Critical couplings of the finite-range well r³(1 − r³) in two dimensions, from Birman–Schwinger traces

In the continuum in two dimensions, H = −∇² − g v(r) (ħ = 1, mass ½), with v(r) = r³(1 − r³) for r < 1 and v = 0 beyond. Bound states with |m| = 1 appear at couplings g₁ < g₂ < …. Bound the first two from the sums Tₙ = Σⱼ gⱼ⁻ⁿ, then repeat for |m| = 2 and for |m| = 3.

Bounds are rounded outwards (lower ones down, upper ones up). Percentages come from the printed numbers.

At zero energy the radial function is r f, with f″ + 3f′/r = −g v f and f(0) = 1. It joins 1/r at r = 1 when the Jost function D(g) = f(1) + f′(1)/2 vanishes. In f = Σ(−g)ⁿfₙ, with f₀ = 1, the step from v fₙ to fₙ₊₁ turns r^p into r^(p+2)/((p + 2)(p + 4)). With D = Σ(−g)ⁿdₙ, so that dₙ₊₁ = ∫₀¹ r v fₙ dr/2:

v f₀ = r³ − r⁶
f₁ = r⁵/35 − r⁸/80
d₁ = 1/10 − 1/16 = 3/80 = 0.0375
v f₁ = r⁸/35 − 23r¹¹/560 + r¹⁴/80
f₂ = r¹⁰/4200 − 23r¹³/109200 + r¹⁶/23040
d₂ = 1/700 − 23/14560 + 1/2560 = 279/1164800 ≈ 0.0002395261
d₃ = 3617/5870592000, d₄ ≈ 8.520343×10⁻¹⁰

Decimals are shown rounded, and later steps use unrounded values. D is the determinant Π(1 − g/gⱼ) of a positive kernel, so T₁ = d₁, T₂ = d₁T₁ − 2d₂, and so on by Newton's identities:

T₂ = 9/6400 − 279/582400 = 27/29120 ≈ 0.0009271978
T₃ = 81/2329600 − 837/93184000 + 3617/1956864000 = 13/470400 ≈ 0.00002763605
T₄ ≈ 1.0363520×10⁻⁶ − 2.220881×10⁻⁷ + 2.31046×10⁻⁸ − 3.4081×10⁻⁹ ≈ 8.339604×10⁻⁷

Positivity means Tₙ^(−1/n) < g₁ < Tₙ₋₁/Tₙ. By Bonferroni's inequalities, the first zero of D cut off at order n is a lower bound for odd n and an upper one for even n. A validated node count gives 33.09268 < g₁ < 33.09269, and brackets give each printed bound's relative error, from the middle of that interval.

n | Tₙ^(−1/n) | Tₙ₋₁/Tₙ | zero at order n
1 | 26.6 (20%) | none | 26.6 (20%)
2 | 32.84 (0.76%) | 40.5 (22%) | 34.09 (3.0%)
3 | 33.075 (0.053%) | 33.56 (1.4%) | 33.050 (0.13%)
4 | 33.0912 (0.0045%) | 33.139 (0.14%) | 33.0940 (0.0040%)

Four traces also define a 2×2 Ritz problem, (T₁ − gT₂)(T₃ − gT₄) = (T₂ − gT₃)², or g² − 595.0055g + 18605.69 = 0. Its roots G₁ ≈ 33.1125 and G₂ ≈ 561.89 give g₁ ≤ 33.113, 2.3 times closer than T₃/T₄, and g₂ ≤ 562. Taking G₂⁻⁴ ≈ 1.00×10⁻¹¹ out of T₄ raises that trace's bound from 33.09128 to g₁ ≥ 33.09138, which removes 7.1% of its error. Taking G₁⁻² ≈ 0.00091204 out of T₂ gives g₂ ≥ 256, which is 12% below the node count's g₂ ≈ 291.30.

For |m| = 2, the divisor is (p + 2)(p + 6) and D = f(1) + f′(1)/4:
v f₀ = r³ − r⁶
f₁ = r⁵/45 − r⁸/96
d₁ = 1/20 − 1/32 = 3/160 = 0.01875
v f₁ = r⁸/45 − 47r¹¹/1440 + r¹⁴/96
f₂ = r¹⁰/6300 − 47r¹³/318240 + r¹⁶/30720
d₂ = 1/1800 − 47/74880 + 1/6144 = 181/1996800 ≈ 0.00009064503
d₃ ≈ 1.963274×10⁻⁷, d₄ ≈ 2.399482×10⁻¹⁰
T₂ = 9/25600 − 181/998400 = 17/99840 ≈ 0.0001702724
T₃ = 17/5324800 − 181/106496000 + 201533/342171648000 = 137/65802240 ≈ 2.081996×10⁻⁶
T₄ ≈ 3.903742×10⁻⁸ − 1.543435×10⁻⁸ + 3.681139×10⁻⁹ − 9.597929×10⁻¹⁰ ≈ 2.632442×10⁻⁸
Then g² − 942.1507g + 68046.38 = 0, so 78.508 ≤ g₁ ≤ 78.82 and, from T₂, 327 ≤ g₂ ≤ 864.

For |m| = 3, the divisor is (p + 2)(p + 8) and D = f(1) + f′(1)/6:
v f₀ = r³ − r⁶
f₁ = r⁵/55 − r⁸/112
d₁ = 1/30 − 1/48 = 1/80 = 0.0125
v f₁ = r⁸/55 − 167r¹¹/6160 + r¹⁴/112
f₂ = r¹⁰/8800 − 167r¹³/1521520 + r¹⁶/39424
d₂ = 1/3300 − 167/480480 + 1/10752 = 621/12812800 ≈ 0.00004846716
d₃ ≈ 9.041824×10⁻⁸, d₄ ≈ 9.879855×10⁻¹¹
T₂ = 1/6400 − 621/6406400 = 19/320320 ≈ 0.00005931568
T₃ = 19/25625600 − 621/1025024000 + 110939/408984576000 = 1/2457840 ≈ 4.068613×10⁻⁷
T₄ ≈ 5.0857664×10⁻⁹ − 2.8748626×10⁻⁹ + 1.1302280×10⁻⁹ − 3.951942×10⁻¹⁰ ≈ 2.945938×10⁻⁹
Then g² − 1378.826g + 170293.9 = 0, so 135.74 ≤ g₁ ≤ 137.2 and, from T₂, 403 ≤ g₂ ≤ 1242.

In these two cases node counts give g₁ ≈ 78.540 and 135.92, and g₂ ≈ 392.81 and 505.55, so g₂/g₁ goes from 8.80 to 5.00 and 3.72. Bargmann's 1/T₁ now falls short of g₁ by 32% and 41%, and T₂^(−1/2) by 2.4% and 4.5%. Since 137.2 < 256, the first |m| = 3 level binds before the second |m| = 1 level.